How many s, p, d and f electrons does Eu⁴⁰⁺ have?

Eu⁴⁰⁺ (vanadium-like europium) has 23 electrons and a fixed nucleus, with H = Σᵢ(−½∇ᵢ² − 63/rᵢ) + W (continuum, nonrelativistic, atomic units), where W sums 1/rᵢⱼ over 253 pairs. Let n count the electrons with orbital angular momentum l. Bound ⟨n⟩ in an exact ground state, of energy E.

Bounds are rounded outwards (lower ones down, upper ones up). The gap and percentages come from the printed numbers.

The Hartree–Fock determinant [Ar] 3d⁵ ⁶S gives E ≤ −9225. So for any number t, a lower bound L on H + tn gives, in the ground state, t⟨n⟩ ≥ L − E ≥ L + 9225. Smearing the 23 electrons to Gaussians of width s lowers their repulsion, and their difference from a screening charge (charges q shaped like exp(−r²/a²)) has a positive Coulomb energy. Dropping that square gives Onsager's inequality W ≥ Σᵢu(rᵢ) − D, with u(r) = maxₛ[Σq erf(r/√(a² + s²))/r − 1/(√(2π)s)] and D = ΣΣqq′/√(π(a² + a′²)). That leaves independent electrons, whose lowest levels we add up. At t = 0, (q, a) = (1.8, 0.024), (7.1, 0.073), (14, 0.21) gives D ≤ 1528.38 (the unrounded sum of self-energies near 53.9, 275, 372 and cross terms near 188, 135, 504). At a few radii, with one term for each Gaussian and the smeared electron's self-energy last, adding the terms as rounded:

r | best s | u(r) | screened charge 63 − ru
0.01 | 0.016 | 68 + 107 + 75 − 25 = 225 | 60.8
0.02 | 0.018 | 59 + 104 + 75 − 22 = 216 | 58.7
0.05 | 0.028 | 34.0 + 90.1 + 73.2 − 14.2 = 183.1 | 53.8
0.1 | 0.044 | 17.9 + 64.1 + 68.6 − 9.1 = 141.5 | 48.9
0.2 | 0.078 | 9.0 + 35.2 + 55.5 − 5.1 = 94.6 | 44.1
0.5 | 0.21 | 3.60 + 14.18 + 27.52 − 1.90 = 43.40 | 41.3

Lower bounds on the filled levels of −½∇² − 63/r + u are 1s² −1773.91, 2s² −349.13, 2p⁶ −337.75, 3s² −128.01, 3p⁶ −123.16, 3d⁵ −114.50, so E ≥ −7840.06 − 1528.38 ≥ −9369. That gap, 144 or 1.6% of the upper bound's size, gets divided by t, so t can't be small, while a large t distorts the atom.

The term tn shifts every level of one l by t, so t > 0 bounds the count from below and t < 0 from above. Each time the screening is refitted and the levels are refilled. An l that the determinant leaves empty is only lowered. The table has the best t of a round series, and, if that gives information, a smaller and a larger one.

l | t | L | count
s | 100 | −8942 | ≥ 2.8
s | 200 | −8542 | ≥ 3.4
s | 500 | −7870 | ≥ 2.7
s | −30 | −9549 | ≤ 10.8
s | −70 | −9829 | ≤ 8.7
s | −150 | −10831 | ≤ 10.8
p | 100 | −8667 | ≥ 5.5
p | 200 | −8067 | ≥ 5.7
p | 500 | −7510 | ≥ 3.4
p | −20 | −9609 | ≤ 19.2
p | −50 | −9969 | ≤ 14.9
p | −100 | −10835 | ≤ 16.1
d | 20 | −9269 | ≥ −2.2 (no information)
d | 50 | −9120 | ≥ 2.1
d | 100 | −9104 | ≥ 1.2
d | −30 | −9624 | ≤ 13.3
d | −70 | −10034 | ≤ 11.6
d | −150 | −11074 | ≤ 12.4
f | −30 | −9369 | ≤ 4.8
f | −70 | −9415 | ≤ 2.8
f | −150 | −10426 | ≤ 8.1

With the p levels raised by 200, (q, a) = (2.1, 0.026), (8.2, 0.086), (12.3, 0.21) gives D ≤ 1522.53 and, per electron, the lower bounds 1s² −1776.19, 2s² −348.87, 2p⁶ −137.77, 3s² −128.36, 3d¹⁰ −114.48, 4s −65.86, so H + tn ≥ −6544.12 − 1522.53 ≥ −8067. Compared with t = 0, the filling has 5 more in 3d and 1 more in 4s, with 6 fewer in 3p. Hence the p count is ≥ (−8067 + 9225)/200 ≥ 5.7.

With the d levels raised by 50, (q, a) = (2, 0.025), (7.3, 0.076), (13.4, 0.22) gives D ≤ 1485.89 and, per electron, the lower bounds 1s² −1776.04, 2s² −351.45, 2p⁶ −340.12, 3s² −129.40, 3p⁶ −124.62, 3d⁵ −66.19, so H + tn ≥ −7633.17 − 1485.89 ≥ −9120. The filling is that of t = 0. Hence the d count is ≥ (−9120 + 9225)/50 ≥ 2.1.

With the f levels lowered by 70, (q, a) = (2.1, 0.025), (7.2, 0.076), (13.4, 0.26) gives D ≤ 1354.72 and, per electron, the lower bounds 1s² −1784.73, 2s² −359.51, 2p⁶ −348.59, 3s² −133.20, 3p⁶ −128.74, 4f⁵ −128.13, so H + tn ≥ −8059.51 − 1354.72 ≥ −9415. Compared with t = 0, the filling has 5 more in 4f, with 5 fewer in 3d. Hence the f count is ≤ (−9415 + 9225)/(−70) ≤ 2.8.

Taking the best rows, and that each count lies between 0 and 23:

l | determinant | certified
s | 2 + 2 + 2 | 3.4 to 8.7
p | 6 + 6 | 5.7 to 14.9
d | 5 | 2.1 to 11.6
f | 0 | 0.0 to 2.8

The lower bounds account for 11.2 of the 23 electrons, or 49%. The table shows a positive mean count for s, p and d, and leaves that open for f.